Classical spins with Kitaev terms on the checkerboard lattice, with J₁, K₁, J₂ and J₂′

The infinite checkerboard lattice consists of the integer points (x, y) with x + y odd, with metric R² = x² + y². Only symmetries that also keep the grid of points with x and y both even count. Each site has a classical unit vector S in three dimensions, and each pair of class 1 has the energy J₁ S·S′ + K₁ S_γS′_γ, each pair of class 2 has the energy J₂ S·S′ and each pair of class 2′ has the energy J₂′ S·S′. For the separation (x, y) from S to S′, n is the shortest integer vector along (x, y, 0), and γ is the axis on which n vanishes.

class | R² | example | pairs per site
1 | 2 | (1,0) to (0,1) | 2
2 | 4 | (−1,0) to (1,0) | 1
2′ | 4 | (0,1) to (2,1) | 1

Bound the ground-state energy per site, E₀, for (J₁, K₁, J₂, J₂′) = (2, −3, 3, −2), (−3, 2, −1, 1), (−2, 1, 2, 1) and (4, 6, 2, 1).

Lower bounds given as decimals are rounded down. Gaps come from the printed bounds.

The Luttinger–Tisza method relaxes |S| = 1 on every site to ⟨|S|²⟩ = 1 on average. The energy is then a quadratic form in Fourier modes, so E₀ ≥ min λ(k), where λ is the lowest eigenvalue of Λ = ½ Σ M e^(ik·r), summed over the separations r from one sublattice to another, with M the matrix of a bond S·MS′. Here k·r = ux + vy, and the sublattices are those of (0,1) and (1,0). The nonzero upper entries are
Λ(1x,1x) = Λ(1y,1y) = Λ(1z,1z) = J₂ cos 2v + J₂′ cos 2u
Λ(1x,2x) = Λ(1y,2y) = 2J₁ cos u cos v
Λ(1z,2z) = 2J₁ cos u cos v + 2K₁ cos u cos v
Λ(2x,2x) = Λ(2y,2y) = Λ(2z,2z) = J₂ cos 2u + J₂′ cos 2v

Symmetric points of the zone, with some exact eigenvalues, are:
k₁ = (0°, 0°): J₂ + J₂′ − 2J₁ − 2K₁, J₂ + J₂′ − 2J₁ (×2), 2J₁ + J₂ + J₂′ (×2), 2J₁ + 2K₁ + J₂ + J₂′
k₂ = (90°, 0°): J₂ − J₂′ (×3), J₂′ − J₂ (×3)
k₃ = (90°, 90°): −J₂ − J₂′ (×6)

For (2, −3, 3, −2), the largest singular value of M is 2 in class 1, 3 in class 2 and 2 in class 2′, so term by term E₀ ≥ −2·2 − 3 − 2 = −9.
In floating point, λ = −3, −5, −1 at the symmetric points. The least found is −5, at k₂. A grid of N steps along each reciprocal period misses at most B(2π/N)²/8, where B sums bounds on Λ's second derivatives in those phases. With B = 8, the grids N = 8, 64, 8192 (refined only where needed, in interval arithmetic) each have the least λ = −5, and so prove E₀ ≥ −5.62, −5.0097, −5.0001.
Coplanar spins with periods (4,0), (0,4), pointing along [−1,0,0] at (1,0), (1,2); [0,−1,0] at (0,1), (2,1); [1,0,0] at (3,0), (3,2); [0,1,0] at (0,3), (2,3), have energies per site, coupling by coupling, of (0, 0, −3, −2) and E = −5. So −5.0001 ≤ E₀ ≤ −5. Relative to the size of the upper bound, the gaps were 80% (terms) and 0.0020% (Luttinger–Tisza, all from the grid and rounding).

For (−3, 2, −1, 1), the largest singular value of M is 3 in class 1, 1 in class 2 and 1 in class 2′, so term by term E₀ ≥ −2·3 − 1 − 1 = −8.
Here λ = −6, −2, 0 at the symmetric points. The least found is −6, at k₁. With B = 5, the grids N = 8, 64, 8192 each have the least λ = −6, and so prove E₀ ≥ −6.39, −6.0061, −6.0001.
Parallel spins along (0,1,0) have energies (−6, 0, −1, 1) and E = −6. So −6.0001 ≤ E₀ ≤ −6. The gaps were 33% (terms) and 0.0017% (Luttinger–Tisza, all from the grid and rounding).

For (−2, 1, 2, 1), the largest singular value of M is 2 in class 1, 2 in class 2 and 1 in class 2′, so term by term E₀ ≥ −2·2 − 2 − 1 = −7.
Here λ = −1, −1, −3 at the symmetric points. The least found is −3, at k₃. With B = 6, the grids N = 8, 64, 8192 each have the least λ = −3, and so prove E₀ ≥ −3.47, −3.0073, −3.0001.
Coplanar spins with periods (2,2), (2,−2), pointing along [−1,0,0] at (1,0); [0,0,−1] at (0,1); [1,0,0] at (3,0); [0,0,1] at (2,1), have energies (0, 0, −2, −1) and E = −3. So −3.0001 ≤ E₀ ≤ −3. The gaps were 133% (terms) and 0.0033% (Luttinger–Tisza, all from the grid and rounding).

For (4, 6, 2, 1), the largest singular value of M is 10 in class 1, 2 in class 2 and 1 in class 2′, so term by term E₀ ≥ −2·10 − 2 − 1 = −23.
Here λ = −17, −1, −3 at the symmetric points. The least found is −17, at k₁. With B = 14, the grids N = 8, 64, 8192 each have the least λ = −17, and so prove E₀ ≥ −18.1, −17.017, −17.0001.
Collinear spins with periods (2,0), (0,2), pointing along [0,0,−1] at (1,0); [0,0,1] at (0,1), have energies (−8, −12, 2, 1) and E = −17. So −17.0001 ≤ E₀ ≤ −17. The gaps were 35% (terms) and 0.00059% (Luttinger–Tisza, all from the grid and rounding).